Raising a lower bound with cutting planes, one fixed square at a time: 2 electrons in 3 orbitals of trisilane with its Si1–Si2 and Si2–Si3 bonds stretched to 4.85 Å

Trisilane (H₈Si₃, SMILES [SiH3][SiH2][SiH3], with its heavy atoms numbered from the left), with its Si1–Si2 and Si2–Si3 bonds stretched from 2.31 to 4.85 Å. We keep 2 electrons in 3 localized RHF/6-31G orbitals, and freeze the other 48. Filled in the mean field: 1 = sp(Si1) − sp(Si3). Empty: 2 = sp(Si1) + sp(Si3), 3 = p(Si2).

Let a_p and b_p remove an up and a down electron from orbital p, and E_pq = a_p†a_q + b_p†b_q. Then H = Σ h_pq E_pq + ½ Σ (pq|rs) (E_pq E_rs − δ_qr E_ps) is defined by these rounded integrals, with h_pq = h_qp and (pq|rs) = (qp|rs) = (rs|pq). Any others are set to zero. That can drop small repulsion integrals, apart from their mean field, which we add to h. With that and the rounding, this H is only a model of the active space. Energies are in millihartree.
h11 = −444, h22 = −412, h33 = −263, h13 = 21
(11|11) = 219, (11|22) = 218, (11|33) = 152, (22|22) = 222, (22|33) = 145, (33|33) = 341
(12|12) = 131, (13|13) = 21, (23|23) = 16
(11|13) = −21, (22|13) = −24, (33|13) = 50
(12|23) = −42

E₀ is the lowest energy of this finite-basis H for 2 electrons with total spin 0. ⟨H⟩ is linear in the moments γ_pq = ⟨E_pq⟩ and Γ(pq|rs) = ⟨E_pq E_rs⟩ − δ_qr γ_ps, the spin-free one- and two-electron reduced density matrices (RDMs). As H is real, we can take the state to be real, with γ_pq = γ_qp and Γ(pq|rs) = Γ(rs|pq) = Γ(qp|sr). Minimizing ⟨H⟩ over all values of the moments that meet a chosen set of necessary conditions is a semidefinite program, and gives a lower bound (the variational 2-RDM method, or bootstrap).

Our operators are the excitations E_pq, the triplet excitations M_pq = √6 b_p†a_q, the singlet pairs S_pq = b_q a_p + b_p a_q, the triplet pairs T_pq = √6 a_q a_p, the hole pairs S† and T†, and c_p = √2 a_p and c†. The square roots only clear fractions. Averaging a state over all directions of its spin leaves γ and Γ unchanged, so we always do so, for trial states too. Then γ and Γ determine the averages of our operators' products. Normal ordering gives
⟨E_pq†E_rs⟩ = δ_pr γ_qs + Γ(qp|rs)
⟨M_pq†M_rs⟩ = 3δ_pr γ_qs − Γ(qp|rs) − 2Γ(qs|rp)
⟨S_pq†S_rs⟩ = Γ(pr|qs) + Γ(ps|qr)
⟨T_pq†T_rs⟩ = Γ(pr|qs) − Γ(ps|qr)
For holes, add 2δ_pq w_rs + 2δ_rs w_pq − δ_ps w_rq − δ_rq w_ps to each Γ(pq|rs), where w = δ − γ.

The N-representability conditions that we impose are:
- Sum rules, two for the number of electrons and one for the total spin: R = Σ γ_pp − 2, R_pq = Σ_r Γ(pq|rr) − γ_pq and V_pq = Σ_r Γ(pr|rq) − γ_pq are zero.
- Box bounds: 0 ≤ γ_pp ≤ 2, 0 ≤ Γ(pp|qq) ≤ 4, and any other γ is within ±1 and Γ within ±2.
- ⟨A†A⟩ ≥ 0 for each single operator A above.
- The square O†O has ⟨O†O⟩ ≥ 0 for every real combination O of the operators in a chosen basis, so that their moment matrix ⟨A†B⟩ is positive semidefinite. It has a block for each type of operator, and the constant 1 counts as type E. Complete blocks give the P (S, T), Q (S†, T†) and G (E, M) conditions. With only two electrons, P alone would already be exact.

This H is small enough to diagonalize, so we do that first. To make a trial state, we take the main kets of the exact lowest state, and optimize and round their amplitudes. This trial state, which we don't normalize, gives an upper bound. In its kets, pq creates the singlet pair a_p†b_q† + a_q†b_p†, and pp creates a_p†b_p†.
ψ = 20|11⟩ − 16|22⟩ − 3|13⟩
Its energy is U ≈ −776.303, and its correlation energy, counted from its first ket, is 107. The orbitals hold 1.21, 0.76 and 0.03 electrons. By the gap we mean U minus the lower bound, and by a gain or loss a rise or fall of the lower bound. We also solve with complete blocks beforehand, and use that bound and E₀ to judge our progress and decide when to stop.

We start with an empty basis. The bound is then −1637.

Instead of enlarging the basis, we now add cutting planes: single conditions ⟨O†O⟩ ≥ 0, in which O has up to 4 terms with fixed coefficients. The problem is then a linear program. The most violated cut on a few operators is the lowest eigenvector of their moment matrix at the minimizer. We also try 1 − θ times that matrix plus θ times the trial state's, which favours an O that nearly annihilates ψ. The eigenvectors are scaled and rounded to integers.

If the square averages to −v at the minimizer and to s in ψ, then moving the minimizer a fraction v/(v + s) of the way to ψ satisfies the cut. So its gain has the ceiling gap × v/(v + s). At each step we search all the operators, in the basis or not, for small sets that give a violated cut, and shortlist up to ten by cheap estimates that use ψ. We make their cuts for θ = 0, 0.5, 0.8 and 0.95, and discard any that the minimizer satisfies. We try the rest by solving again, and keep the best. Those that we show or work through are picked afterwards: the winner, and a random sample that favours cuts from the same set. Choices are made before rounding, and ties or very near ties are broken arbitrarily. Gains, losses and computed bounds follow from the rounded gaps, so a very small gain or loss shows as zero. Moments, matrix entries, weights and other diagnostics are each rounded from unrounded values, so they can disagree in the last digits, or show as zero when small. Numbers are computed in floating point unless they are called proved. Proved bounds are rounded outwards, and the windows between them come from the printed numbers, as do percentages. By the minimizer we mean the optimal moments, taken near their analytic centre if they aren't unique.

The dual solution is a certificate: it writes ⟨H⟩ as the bound plus nonnegative terms, such as weighted squares. A term's slack is its value in ψ, so the slacks add up to the gap and show where the bound, or ψ, falls short. In a tight certificate, an operator's square can therefore have a large weight only if the operator nearly annihilates ψ. A certificate's split into squares isn't unique, so squares that we quote in different places can come from different splits.

Step 1. The gap is 861. We try 8 cuts, and show 7.
Terms with most slack, taking at most one from each block: 142(2 + Γ(13|33)) has 284; 84(2 − Γ(12|32)) has 156; 131(2 + Γ(12|12)) has 138.
The minimizer has Γ(12|23) = 2 (0.00 in ψ; coefficient −84 in ⟨H⟩, counting every term with this moment) and Γ(12|32) = 2 (0.14 in ψ; coefficient −84 in ⟨H⟩). For A = E12, B = E21, C = E23 and D = E32,
⟨A†A⟩ = γ22 + Γ(12|21) = 0
⟨A†B⟩ = Γ(12|12) = −2, ⟨B†B⟩ = γ11 + Γ(12|21) = 2
⟨A†C⟩ = Γ(12|32) = 2, ⟨B†C⟩ = γ13 + Γ(12|23) = 2, ⟨C†C⟩ = γ33 + Γ(23|32) = 0
⟨A†D⟩ = Γ(12|23) = 2, ⟨B†D⟩ = Γ(12|32) = 2, ⟨C†D⟩ = Γ(23|23) = −2, ⟨D†D⟩ = γ22 + Γ(23|32) = 0
In ψ, these entries are 0.76; −0.95, 1.21; 0.142, −0.178, 0.03; 0, 0.142, 0, 0.76.
θ | O | ⟨O†O⟩ | in ψ | ceiling | gain
0 | A + B − C − D | −22 | 0.6 | 838 | 316
0.95 | 3A − 3C + 2B − D | −108 | 0.3 | 859 | 339
0 | E13 + E33 | −4.0 | 0.08 | 844 | 206
0 | M13 + M22 | −12 | 0 | 861 | 180
0.95 | 2 M13 + M22 − M33 | −48 | 0.1 | 859 | 335
0.95 | M13 − M33 | −12 | 0.1 | 854 | 284
0.8 | S13 + S33 | −8.0 | 0.05 | 856 | 284
We keep the square of 3 E12 − 3 E23 + 2 E21 − E32. To see why E12 and E21 go together, note that E12|22⟩ = E21|11⟩. These kets have amplitudes −16 and 20 in ψ, so they cancel in E12 + 0.8 E21. Its square averages to 0.017 in ψ, against 0.76 for E12 alone.

Step 2. The gap is 522. We try 14 cuts, and show 5.
Terms with most slack: 142(2 + Γ(13|33)) has 284; 85(2 + Γ(12|12)) has 89.
The minimizer has Γ(12|32) = −1.27 (0.14 in ψ; coefficient −84 in ⟨H⟩) and Γ(13|22) = 2 (0.00 in ψ; coefficient −48 in ⟨H⟩). For A = M12, B = M21 and C = M23,
⟨A†A⟩ = 3γ22 − 2Γ(11|22) − Γ(12|21) = 0
⟨A†B⟩ = −3Γ(12|12) = 6, ⟨B†B⟩ = 3γ11 − 2Γ(11|22) − Γ(12|21) = 6
⟨A†C⟩ = −3Γ(12|32) = 3.82, ⟨B†C⟩ = 3γ13 − Γ(12|23) − 2Γ(13|22) = −9, ⟨C†C⟩ = 3γ33 − 2Γ(22|33) − Γ(23|32) = 0
In ψ, these entries are 2.28; 2.85, 3.64; −0.43, −0.53, 0.08.
θ | O | ⟨O†O⟩ | in ψ | ceiling | gain
0 | A − B − C | −32 | 0.1 | 520 | 62
0.95 | 3 E33 + 2 E13 + E31 | −48 | 0.6 | 516 | 316
0 | 3 E33 + 2 E31 | −28 | 3.1 | 470 | 149
0.5 | M13 − M33 | −12 | 0.1 | 518 | 217
0.5 | 2 S13 + 2 S33 + S11 | −52 | 1.2 | 510 | 137
We keep the square of 3 E33 + 2 E13 + E31. Note that E33|13⟩ = E31|11⟩. These kets have amplitudes −3 and 20 in ψ, so they cancel in E33 + 0.15 E31. Its square averages to 0.0012 in ψ, against 0.027 for E33 alone.

Step 3. The gap is 206.2. We try 16 cuts, and show 6.
The minimizer has Γ(12|12) = −2 (−0.95 in ψ; coefficient 131 in ⟨H⟩) and γ22 = 0 (0.76 in ψ). For A = E12 and B = E21,
⟨A†A⟩ = γ22 + Γ(12|21) = 0
⟨A†B⟩ = Γ(12|12) = −2, ⟨B†B⟩ = γ11 + Γ(12|21) = 1
In ψ, these entries are 0.76; −0.95, 1.21.
θ | O | ⟨O†O⟩ | in ψ | ceiling | gain
0 | A + B | −3.0 | 0.07 | 201 | 103.0
0.8 | 3A + 2B | −20 | 0.3 | 203 | 97.4
0.95 | 4A + 3B | −39 | 0.3 | 205 | 108.5
0.95 | 4 M12 − 3 M21 | −117 | 0.9 | 205 | 111.6
0.95 | 4 M13 + 4 M22 + M31 | −288 | 3.6 | 204 | 40.0
0.5 | S11 + S22 | −8.0 | 0.09 | 204 | 103.0
We keep the square of 4 M12 − 3 M21. Note that M12|22⟩ = −M21|11⟩. These kets have amplitudes −16 and 20 in ψ, so they cancel in M12 − 0.8 M21. Its square averages to 0.051 in ψ, against 2.3 for M12 alone.

Step 4. The gap is 94.6. We try 11 cuts, and show 7.
Terms with most slack: 11(2 − Γ(12|23)) has 21; 11(2 − Γ(13|22)) has 21.
The minimizer has Γ(12|23) = 2 (0.00 in ψ; coefficient −84 in ⟨H⟩) and Γ(13|22) = 2 (0.00 in ψ; coefficient −48 in ⟨H⟩). For A = M22 and B = M31,
⟨A†A⟩ = 3γ22 − 3Γ(22|22) = 0
⟨A†B⟩ = −2Γ(12|23) − Γ(13|22) = −6, ⟨B†B⟩ = 3γ11 − 2Γ(11|33) − Γ(13|31) = 0
In ψ, these entries are 0; 0, 3.56.
θ | O | ⟨O†O⟩ | in ψ | ceiling | gain
0 | A + B | −12 | 3.6 | 73 | 34.0
0.8 | 2A + B | −24 | 3.6 | 82 | 29.1
0.95 | 8A + B | −96 | 3.6 | 91 | 3.9
0.95 | M13 + M22 | −12 | 0 | 95 | 29.1
0 | M13 + M22 + M31 | −36 | 3.6 | 86 | 60.7
0.5 | S11 + S22 − S33 | −17 | 0.1 | 94 | 32.6
0 | S12 − S23 | −8.0 | 0 | 95 | 39.8
We keep the square of M13 + M22 + M31. Since M13 takes an electron from the nearly empty p(Si2), it nearly annihilates ψ, and its square averages to about 0 there.

Step 5. The gap is 33.9. We try 14 cuts, and show 5.
Terms with most slack: 6.9(2 − Γ(23|23)) has 14; the square of M13 + M22 + M31 with weight 1.8 has 6.
The minimizer has Γ(23|23) = 2 (0.00 in ψ; coefficient 16 in ⟨H⟩) and Γ(22|33) = 1 (0.00 in ψ). For A = M23 and B = M32,
⟨A†A⟩ = 3γ33 − 2Γ(22|33) − Γ(23|32) = 0
⟨A†B⟩ = −3Γ(23|23) = −6, ⟨B†B⟩ = 3γ22 − 2Γ(22|33) − Γ(23|32) = 0
In ψ, these entries are 0.08; 0, 2.28.
θ | O | ⟨O†O⟩ | in ψ | ceiling | gain
0 | A + B | −12 | 2.4 | 28.3 | 9.7
0.8 | 2A + B | −24 | 2.6 | 31 | 13.1
0.95 | 5A + B | −60 | 4.3 | 32 | 13.8
0 | S11 + S22 | −2.7 | 0.09 | 33 | 3.5
0.5 | S13† − S22† + S33† | −12 | 7.3 | 21.1 | 4.2
We keep the square of 5 M23 + M32. Since M23 takes an electron from the nearly empty p(Si2), it nearly annihilates ψ, and its square averages to only 0.080 there.

Step 6. The gap is 20.08. We try 14 cuts, and show 6.
Terms with most slack: the square of M13 + M22 + M31 with weight 1.8 has 6; the square of E33 + 0.67 E13 + 0.33 E31 with weight 71 has 5; 1.5(1 − γ13) has 1.8.
The minimizer has Γ(11|11) = 0 (1.19 in ψ) and Γ(22|22) = 0 (0.76 in ψ). For A = S11 and B = S22,
⟨A†A⟩ = 2Γ(11|11) = 0
⟨A†B⟩ = 2Γ(12|12) = −1.33, ⟨B†B⟩ = 2Γ(22|22) = 0
In ψ, these entries are 2.3739; −1.89911, 1.5193.
θ | O | ⟨O†O⟩ | in ψ | ceiling | gain
0 | A + B | −2.7 | 0.09 | 19.4 | 3.37
0.8 | 4B + 3A | −32 | 0.1 | 20.0 | 1.38
0.95 | 5B + 4A | −53 | 0 | 20.1 | 3.56
0 | 2 E31 − 1 | −3.0 | 6.7 | 6.2 | 1.14
0.8 | 3 M33 − M31 | −2.0 | 7.5 | 4.2 | 0.13
0.5 | T12† − T23† | −3.0 | 4.8 | 7.7 | 0.76
We keep the square of 5 S22 + 4 S11. Note that S22|22⟩ = S11|11⟩. These kets have amplitudes −16 and 20 in ψ, so they cancel in S22 + 0.8 S11. Its square averages to 0 in ψ, against 1.5 for S22 alone.

Step 7. The gap is 16.52. We try 12 cuts, and show 4.
The minimizer has γ13 = 1 (−0.18 in ψ; coefficient 42 in ⟨H⟩) and Γ(12|23) = 1.31 (0.00 in ψ; coefficient −84 in ⟨H⟩). For A = T12† and B = T23†,
⟨A†A⟩ = 6 − 3γ11 − 3γ22 + Γ(11|22) − Γ(12|21) = 0
⟨A†B⟩ = 3γ13 + Γ(12|23) − Γ(13|22) = 3, ⟨B†B⟩ = 6 − 3γ22 − 3γ33 + Γ(22|33) − Γ(23|32) = 3.75
In ψ, these entries are 0.08; −0.534, 3.64.
θ | O | ⟨O†O⟩ | in ψ | ceiling | gain
0 | 2A − B | −8.2 | 6.1 | 9.5 | 1.04
0.5 | 3A − B | −14 | 7.6 | 10.7 | 1.20
0.5 | 2 E23 + E12 | −5.5 | 1.4 | 13.2 | 0.31
0.5 | 2 E23 − E21 | −8.0 | 2.0 | 13.2 | 0.58
We keep the square of 3 T12† − T23†.

Step 8. The gap is 15.32. We try 12 cuts, and show 5.
The minimizer has Γ(11|13) = −1.41 (−0.18 in ψ; coefficient −42 in ⟨H⟩) and γ13 = 0.21 (−0.18 in ψ; coefficient 42 in ⟨H⟩). For A = M11 and B = M13,
⟨A†A⟩ = 3γ11 − 3Γ(11|11) = 0
⟨A†B⟩ = 3γ13 − 3Γ(11|13) = 4.85, ⟨B†B⟩ = 3γ33 − 2Γ(11|33) − Γ(13|31) = 0
In ψ, these entries are 0.08; 0, 0.
θ | O | ⟨O†O⟩ | in ψ | ceiling | gain
0 | A − B | −10 | 0.1 | 15.2 | 0.18
0.8 | 4 E23 + E12 | −8.3 | 2.3 | 12.0 | 0.20
0.8 | 5 E23 − E21 | −14 | 3.7 | 12.1 | 0.22
0.8 | 2 M12 − 2 M21 − 2 M23 + M32 | −79 | 4.3 | 14.5 | 0.19
0.95 | S12 − S23 | −5.2 | 0 | 15.3 | 0.21
We keep the square of 5 E23 − E21.

Step 9. The gap is 15.10. We try 14 cuts, and show 7.
The minimizer has Γ(13|33) = −0.31 (0.00 in ψ; coefficient 100 in ⟨H⟩) and Γ(13|13) = 0.79 (0.00 in ψ; coefficient 21 in ⟨H⟩). For A = M13, B = M33 and C = M31,
⟨A†A⟩ = 3γ33 − 2Γ(11|33) − Γ(13|31) = 0
⟨A†B⟩ = −3Γ(13|33) = 0.944, ⟨B†B⟩ = 3γ33 − 3Γ(33|33) = 0
⟨A†C⟩ = −3Γ(13|13) = −2.38, ⟨B†C⟩ = 3γ13 − 3Γ(13|33) = 1.57, ⟨C†C⟩ = 3γ11 − 2Γ(11|33) − Γ(13|31) = 3.75
In ψ, these entries are 0; 0, 0.08; 0, −0.534, 3.56.
θ | O | ⟨O†O⟩ | in ψ | ceiling | gain
0 | 2A − 2B + C | −20 | 6.0 | 11.6 | 0.42
0.8 | 6A − 4B + C | −83 | 9.1 | 13.6 | 0.50
0.95 | 13A − 9B − C | −127 | 0.4 | 15.1 | 0.59
0 | E13 + E33 | −0.63 | 0.080 | 13.4 | 0.55
0 | 2 M11 + 2 M13 + M31 | −23 | 6.0 | 12.0 | 0.31
0.95 | 2 M13 − M33 | −3.8 | 0.08 | 14.8 | 0.55
0 | 3 M33 − M31 | −5.7 | 7.5 | 6.5 | 0.24
We keep the square of 13 M13 − 9 M33 − M31. Note that M33|13⟩ = M31|11⟩. These kets have amplitudes −3 and 20 in ψ, so they cancel in M33 + 0.15 M31. Its square averages to 0 in ψ, against 0.080 for M33 alone.

Step 10. The gap is 14.51. We try 16 cuts, and show 9.
The minimizer has Γ(11|13) = −0.60 (−0.18 in ψ; coefficient −42 in ⟨H⟩) and Γ(12|23) = 0.35 (0.00 in ψ; coefficient −84 in ⟨H⟩). For A = M11, B = M13 and C = M22,
⟨A†A⟩ = 3γ11 − 3Γ(11|11) = 0
⟨A†B⟩ = 3γ13 − 3Γ(11|13) = 1.11, ⟨B†B⟩ = 3γ33 − 2Γ(11|33) − Γ(13|31) = 0
⟨A†C⟩ = −Γ(11|22) − 2Γ(12|21) = 0, ⟨B†C⟩ = −2Γ(12|23) − Γ(13|22) = −1.05, ⟨C†C⟩ = 3γ22 − 3Γ(22|22) = 0
In ψ, these entries are 0.08; 0, 0; 0, 0, 0.
θ | O | ⟨O†O⟩ | in ψ | ceiling | gain
0 | A − B − C | −4.3 | 0.08 | 14.2 | 0.46
0.5 | 2B − A + C | −8.6 | 0.08 | 14.4 | 0.46
0.95 | 2B + 2C − A | −13 | 0.1 | 14.4 | 0.47
0 | M11 − M13 | −2.2 | 0.08 | 14.0 | 0.44
0.5 | 2 M11 − 2 M13 − 2 M22 − M31 | −24 | 1.7 | 13.6 | 0.75
0 | 3 M11 − 2 M13 − M31 | −19 | 1.1 | 13.7 | 1.10
0.8 | M13 + M22 | −2.1 | 0 | 14.5 | 0.49
0.8 | S12 − S23 | −1.4 | 0 | 14.5 | 0.49
0.8 | 4 S12† − S23† | −6.1 | 0.22 | 14.0 | 0.90
We keep the square of 3 M11 − 2 M13 − M31.

Step 11. The gap is 13.41. We try 26 cuts, and show 9.
The minimizer has Γ(13|13) = 1.50 (0.00 in ψ; coefficient 21 in ⟨H⟩). For A = S11, B = S33 and C = S22,
⟨A†A⟩ = 2Γ(11|11) = 2.5
⟨A†B⟩ = 2Γ(13|13) = 3.007, ⟨B†B⟩ = 2Γ(33|33) = 0
⟨A†C⟩ = 2Γ(12|12) = −1.94, ⟨B†C⟩ = 2Γ(23|23) = 0.15, ⟨C†C⟩ = 2Γ(22|22) = 1.5
In ψ, these entries are 2.3739; 0, 0; −1.89911, 0, 1.5193.
θ | O | ⟨O†O⟩ | in ψ | ceiling | gain
0 | 2A − 2B + C | −21 | 3.4 | 11.5 | 5.43
0.5 | 3B − 2A − 2C | −37 | 0.4 | 13.3 | 5.60
0.8 | 2B − A − C | −13 | 0.1 | 13.3 | 5.46
0.95 | 6B − 5C − 4A | −153 | 0 | 13.4 | 4.87
0.5 | 3 E13 + E11 − E31 | −12 | 2.3 | 11.3 | 3.49
0 | 2 E13 − E31 | −4.8 | 1.5 | 10.2 | 3.49
0.5 | E13 − E31 − E33 | −3.5 | 1.0 | 10.4 | 3.49
0.5 | 2 E33 + E31 | −2.7 | 0.64 | 10.8 | 3.49
0.8 | 4 S33 − S11 | −22 | 2.4 | 12.1 | 3.49
We keep the square of 3 S33 − 2 S11 − 2 S22.

Steps 12 to 19, showing only what we keep:
step | gap | θ | O | ⟨O†O⟩ | in ψ | ceiling | gain
12 | 7.81 | 0.8 | 4 E12 − 4 E23 + 3 E21 | −4.8 | 0.43 | 7.2 | 0.99
13 | 6.82 | 0.95 | 7 M23 + M21 | −5.6 | 0.09 | 6.7 | 1.58
14 | 5.24 | 0.95 | 6 S22 + 5 S11 | −5.6 | 0.09 | 5.2 | 1.34
15 | 3.90 | 0.95 | 6 M12 + 6 M23 − 4 M21 − M32 | −66 | 0.2 | 3.9 | 1.15
16 | 2.748 | 0.8 | 11 S33 + S11 | −15 | 2.4 | 2.37 | 0.668
17 | 2.080 | 0 | 2 S12 − S23 | −0.35 | 0 | 2.08 | 0.830
18 | 1.250 | 0.8 | 6 S33 + 5 S22 + 4 S11 | −37 | 0 | 1.25 | 0.773
19 | 0.477 | 0.95 | 13 M11 − 13 M33 − 4 M31 | −11 | <0.1 | 0.48 | 0.179

With 19 cuts, the bound is −776.601 and the gap is 0.298. We stop here, because the gap meets our target of 0.357. We did try 20 more cuts, which would have gained up to 0.016, but we leave them out. These are the cuts' weights in the final certificate, and what each is now worth:
step | gain when added | weight now | loss if removed now
1 | 339 | 0 | 0.000
2 | 316 | 0 | 0.000
3 | 111.6 | 0 | 0.000
4 | 60.7 | 0 | 0.000
5 | 13.8 | 0 | 0.000
6 | 3.56 | 0.017 | 0.005
7 | 1.20 | 0 | 0.000
8 | 0.22 | 0 | 0.000
9 | 0.59 | 0.24 | 8.02
10 | 1.10 | 0.013 | 0.002
11 | 5.60 | 0 | 0.000
12 | 0.99 | 0 | 0.000
13 | 1.58 | 0.64 | 3.91
14 | 1.34 | 0.64 | 0.417
15 | 1.15 | 0.35 | 3.18
16 | 0.668 | 0 | 0.000
17 | 0.830 | 15 | 1.722
18 | 0.773 | 0.028 | 0.844
19 | 0.179 | 0.017 | 0.179
Putting the cuts' terms into the basis instead (23 more operators), so that the solver can choose the coefficients, leaves a gap of 0.236.

Completing every block, which gives all of P, Q and G, would leave a gap of 0.236. Adding the T1 and T2 conditions as well, ⟨O†O + OO†⟩ ≥ 0 for every cubic O, would leave 0.236.

For a proof in whole numbers, we take the conditions that we chose, and leave out operators or split blocks wherever that loses little. We then search for whole numbers near their sum-of-squares certificate for 1000⟨H⟩, by lattice reduction and simulated annealing, having found nothing good enough for 4⟨H⟩, 10⟨H⟩, 20⟨H⟩, 40⟨H⟩, 100⟨H⟩ or 400⟨H⟩.

Single squares, with |O|² = O†O: 237|13 M13 − 9 M33 − M31|² + 18|3 M11 − 2 M13 − M31|² + 635|7 M23 + M21|² + 350|6 M12 + 6 M23 − 4 M21 − M32|² + 17|13 M11 − 13 M33 − 4 M31|² + 653|6 S22 + 5 S11|² + 28|6 S33 + 5 S22 + 4 S11|² + 15007|2 S12 − S23|²
Sum rules: −388266 R + 37604 R11 − 12192 R13 + 20232 R22 + 189862 R33 + 47455 V11 − 36082 V13 + 42352 V22 + 2705 V33
Subtract the averages of all these from 1000⟨H⟩. For example, these coefficients of 1000⟨H⟩ split as follows:
γ13: 42000 = −6276 (single squares) + 48274 (sum rules) + 2 (remainder)
Γ(11|13): −42000 = 6276 (single squares) − 48274 (sum rules) − 2 (remainder)
Γ(12|12): 131000 = 131000 (single squares)
Γ(12|21): 131000 = 41193 (single squares) + 89807 (sum rules)
Γ(12|23): −84000 = −47918 (single squares) − 36082 (sum rules)
Γ(12|32): −84000 = −84000 (single squares)
Γ(13|13): 21000 = 20958 (single squares) + 42 (remainder)
Γ(13|22): −48000 = −35808 (single squares) − 12192 (sum rules)
Γ(13|31): 21000 = −29160 (single squares) + 50160 (sum rules)
Γ(13|33): 100000 = 148272 (single squares) − 48274 (sum rules) + 2 (remainder)
The remainder is −776532 − 66γ11 + 2γ13 + 103γ33 − 2Γ(11|13) + 137806Γ(11|22) + 92Γ(11|33) + 42Γ(13|13) + 2Γ(13|33) + 8029Γ(22|33) + 40Γ(23|23) + Γ(23|32) + 42127Γ(33|33), which by the box bounds is at least −776840.
So E₀ ≥ −776840/1000. The computed bound was −776.601, so this shorter proof gives up 0.239.

With the trial state, we have proved −776.840 ≤ E₀ ≤ −776.302, a window of 0.538, or 0.50% of ψ's correlation energy. Our earlier diagonalization gave E₀ ≈ −776.539, so the lower bound is off by 0.301 and the upper by 0.237.